Is there a gap in a qubit chain with the moves 0100 ↔ 1010 and 1100 ↔ 1110?

Each site of an infinite chain has the states |0⟩, |1⟩, and H = Σhᵢ, where hᵢ acts on 4 consecutive sites as P₁ + P₂ + P₃, with orthogonal projectors on
P₁: 2|0100⟩ − |1010⟩
P₂: |1100⟩ − 2|1110⟩
P₃: the span of |0010⟩, |0111⟩, |1000⟩
Bound Δ, the infimum of the positive spectrum over all finite defects and domain walls between zero-energy states.

All bounds are rounded outwards (lower ones down, upper ones up). The percentage width comes from the printed bounds, as does the percentage after “at least”, which is rounded down.

Up to period 3, the repeating patterns on which no term acts are 0, 1 and 011.

Upper bounds. H maps a finite defect in such patterns only to other shapes and positions of it, and any positive level among these is at least Δ (z is the Bloch phase per step, tried at ±1). A search of hundreds of defects for low levels gave these examples:
- …111 000… only hops, in steps of 1. On it 5H = 10 − 2z − 2z⁻¹. At z = 1 this is 6/5.
- …000 111… cannot move. On it H = 1.
- …000 1 110110… and …000 110 011011… form a closed class, which stays in place. On it 5H = [[9,−2], [−2,1]]. Here the lowest level is (5 − 2√5)/5 ≤ 0.1056.
- …101101 011011… reaches more than 1000 shapes. Keeping 3, 10, 40, 200, 1000 of them, always adding the narrowest neighbour (widths up to 4, 5, 7, 9, 11), and minimizing ⟨H²⟩/⟨H⟩, which ignores zero modes, gives Δ ≤ 0.373, 0.370, 0.0579, 0.0463, 0.0460.

On 5 sites, h₁+h₂ splits the strings on which it acts into connected classes:
00010 (and 7 more with this spectrum): 1
00100 01010 (and 1 more with this spectrum): [[9,−2], [−2,1]]/5, characteristic polynomial 5x² − 10x + 1, eigenvalues (5 − 2√5)/5, (5 + 2√5)/5
01000 10100 11010: [[9,−2,0], [−2,5,−2], [0,−2,1]]/5, characteristic polynomial (x − 1)(25x² − 50x + 1), eigenvalues (5 − 2√6)/5, 1, (5 + 2√6)/5
01001 10101 (and 1 more with this spectrum): [[4,−2], [−2,1]]/5, eigenvalues 0, 1
11000 11100 11110: [[6,−2,0], [−2,5,−2], [0,−2,4]]/5, eigenvalues 2/5, 1, 8/5

On 7 sites, h₁+h₂+h₃+h₄ has these lowest classes:
0001000 0010100 0011010: [[14,−2,0], [−2,10,−2], [0,−2,1]]/5, characteristic polynomial 25x³ − 125x² + 156x − 16, eigenvalues 0.112, 1.91, 2.97
0001100 0001110 (and 7 more with this spectrum): [[1,−2], [−2,9]]/5, characteristic polynomial 5x² − 10x + 1, eigenvalues (5 − 2√5)/5, (5 + 2√5)/5
0010001 0101001 0110101: [[14,−2,0], [−2,5,−2], [0,−2,1]]/5, characteristic polynomial 25x³ − 100x² + 81x − 2, eigenvalues 0.0255, 1.09, 2.89
0010010 0100100 0101010 1001000 1010100 1011010: [[14,0,−2,0,0,0], [0,13,−2,0,−2,0], [−2,−2,2,0,0,0], [0,0,0,14,−2,0], [0,−2,0,−2,6,−2], [0,0,0,0,−2,1]]/5, eigenvalues 0.0431, 0.267, 1.17, 2.70, …
the 11 strings connected to 0100000: eigenvalues 0.211, 0.686, 1.30, 1.54, …
0100011 1010011 1101011: [[9,−2,0], [−2,5,−2], [0,−2,1]]/5, characteristic polynomial (x − 1)(25x² − 50x + 1), eigenvalues (5 − 2√6)/5, 1, (5 + 2√6)/5
0100101 1001001 1010101: [[9,0,−2], [0,9,−2], [−2,−2,2]]/5, eigenvalues 1/5, 9/5, 2
1100011 1110011 1111011: [[6,−2,0], [−2,5,−2], [0,−2,4]]/5, eigenvalues 2/5, 1, 8/5

Lower bounds. Let εₘ be the least nonzero level of m consecutive terms with open ends. Terms more than 3 apart commute, so their products are ≥ 0, and ‖h‖ ≤ 1. Squaring the block and adding its translates, as Knabe did, then gives Δ ≥ (mεₘ − 3²)/(m − 3), which no length below makes positive. More flexibly, a semidefinite program makes Σᵢⱼhᵢhⱼ/(m − |i − j|) − γΣhᵢ/m + Y⊗1 − 1⊗Y ≥ 0 on the block, where Y acts on the excited states of m − 1 terms, within each class of strings that they connect. Over all translates Y cancels and only distant products are missing, so H² ≥ γH and Δ ≥ γ.
m | largest matrix | εₘ ≥ | in the class of | unknowns in Y | γ | seconds
4 | 11 | 0.0202 | 0100011 | 87 | fails (≈ −0.32) | 0.07
5 | 24 | 0.0202 | 01000110 | 263 | fails (≈ −0.14) | 0.1
6 | 48 | 0.0202 | 010001101 | 867 | fails (≈ −0.0012) | 0.5
7 | 211 | 0.0202 | 0100011011 | 3566 | 0.0437 | 11

What mattered at m = 7. Each version of that inequality is limited by a worst block state (uncertified), whose products at distance 0, 1, … add up to about the best γ, in units of its energy. With Y = 0 it has 10, 10, 11, 25, 15, 15, 14% of its energy on successive terms (averaged over degenerate states), whereas Y forces equal shares.
version | % of its energy in the leading parts of h | products by distance | γ
Y = 0 | P₁: 57, P₃: 43 | 1.000, −0.216, 0.185, −1.460, ≈0, ≈0, ≈0 | none
no products beyond distance 3 | P₁: 74, P₃: 25, P₂: 1 | 1.000, −0.582, −0.030, −0.525 | none
full | P₁: 81, P₃: 18, P₂: 1 | 1.0000, −0.6246, −0.0065, −0.3845, 0.0227, 0.0263, 0.0104 | 0.0437

So 0.0437 ≤ Δ ≤ 0.0460, a width of 5.0% of the upper bound. The level ε₇ ≤ 0.0203, with 50, 50, ≈0, ≈0, ≈0, ≈0, ≈0% of its energy on successive terms, lies at least 53% below Δ: the ends put it inside the bulk gap.